Power iteration with two-sided bounds for the five-state quantum Potts model on an open chain of three sites

The bonds ⟨ij⟩ are 1–2, 2–3. Each site has one of five colours. A bond with equal colours has energy J, and each change of one site's colour has amplitude −h. Enclose the lowest eigenvalue E₀ for
  (a) J = −1; h = 2
  (b) J = −4; h = 2 on site 2 and 1 elsewhere

Bounds are rounded outwards (lower ones down, upper ones up). Percentages come from the rounded numbers as printed.

(a) No off-diagonal element is positive, so by Perron–Frobenius some ground state is nonnegative and has every symmetry. Up to the site permutation (1 3), and renaming the colours, the amplitudes (with their weights) are ψ₁ on AAA (5), ψ₂ on AAB (40), ψ₃ on ABA (20), ψ₄ on ABC (60). The weight w counts the configurations that share an amplitude. H is symmetric for the squared norm Σ wψ², and ⟨H⟩ = Σ wψ(Hψ)/Σ wψ². On the amplitudes, H acts as
  (Hψ)₁ = −2ψ₁ − 16ψ₂ − 8ψ₃
  (Hψ)₂ = −2ψ₁ − 9ψ₂ − 2ψ₃ − 12ψ₄
  (Hψ)₃ = −2ψ₁ − 4ψ₂ − 6ψ₃ − 12ψ₄
  (Hψ)₄ = −8ψ₂ − 4ψ₃ − 12ψ₄

For any positive ψ, E₀ lies between the least and the greatest ratio Hψ/ψ (Collatz–Wielandt), taken entry by entry. A well-chosen constant minus H amplifies the ground state. Apply −3 − H repeatedly, removing common factors. Each row gives valid bounds, rounded outwards, with the first entry that sets each, and the best are kept:
ψ | Hψ | least ratio | greatest ratio
(1, 1, 1, 1) | (−26, −25, −24, −24) | −26.0000 (ψ₁) | −24.0000 (ψ₃)
(23, 22, 21, 21) | (−566, −538, −512, −512) | −24.6087 (ψ₁) | −24.3809 (ψ₃)
(497, 472, 449, 449) | (−12138, −11528, −10964, −10960) | −24.4238 (ψ₂) | −24.4097 (ψ₄)
The last ψ has ⟨H⟩ = −641530690/26274485 ≤ −24.4164.

Hence −24.4238 ≤ E₀ ≤ −24.4164, a gap of 0.033% of the trial energy's depth below the best unsymmetrized configuration (at −2). Numerically (uncertified) E₀ ≈ −24.41649, so the lower bound has 99% of the slack.

(b) Now
  (Hψ)₁ = −8ψ₁ − 8ψ₂ − 8ψ₃
  (Hψ)₂ = −ψ₁ − 9ψ₂ − ψ₃ − 9ψ₄
  (Hψ)₃ = −2ψ₁ − 2ψ₂ − 6ψ₃ − 6ψ₄
  (Hψ)₄ = −6ψ₂ − 2ψ₃ − 8ψ₄

Apply −5 − H repeatedly:
ψ | Hψ | least ratio | greatest ratio
(1, 1, 1, 1) | (−24, −20, −16, −16) | −24.0000 (ψ₁) | −16.0000 (ψ₃)
(19, 15, 11, 11) | (−360, −264, −200, −200) | −18.9474 (ψ₁) | −17.6000 (ψ₂)
(265, 189, 145, 145) | (−4792, −3416, −2648, −2584) | −18.2621 (ψ₃) | −17.8206 (ψ₄)
The last ψ has ⟨H⟩ = −62334360/3461965 ≤ −18.0054.

Hence −18.2621 ≤ E₀ ≤ −18.0054, a gap of 2.6% of the trial energy's depth below the best unsymmetrized configuration (at −8). Numerically E₀ ≈ −18.0072, so the lower bound has over 99% of the slack.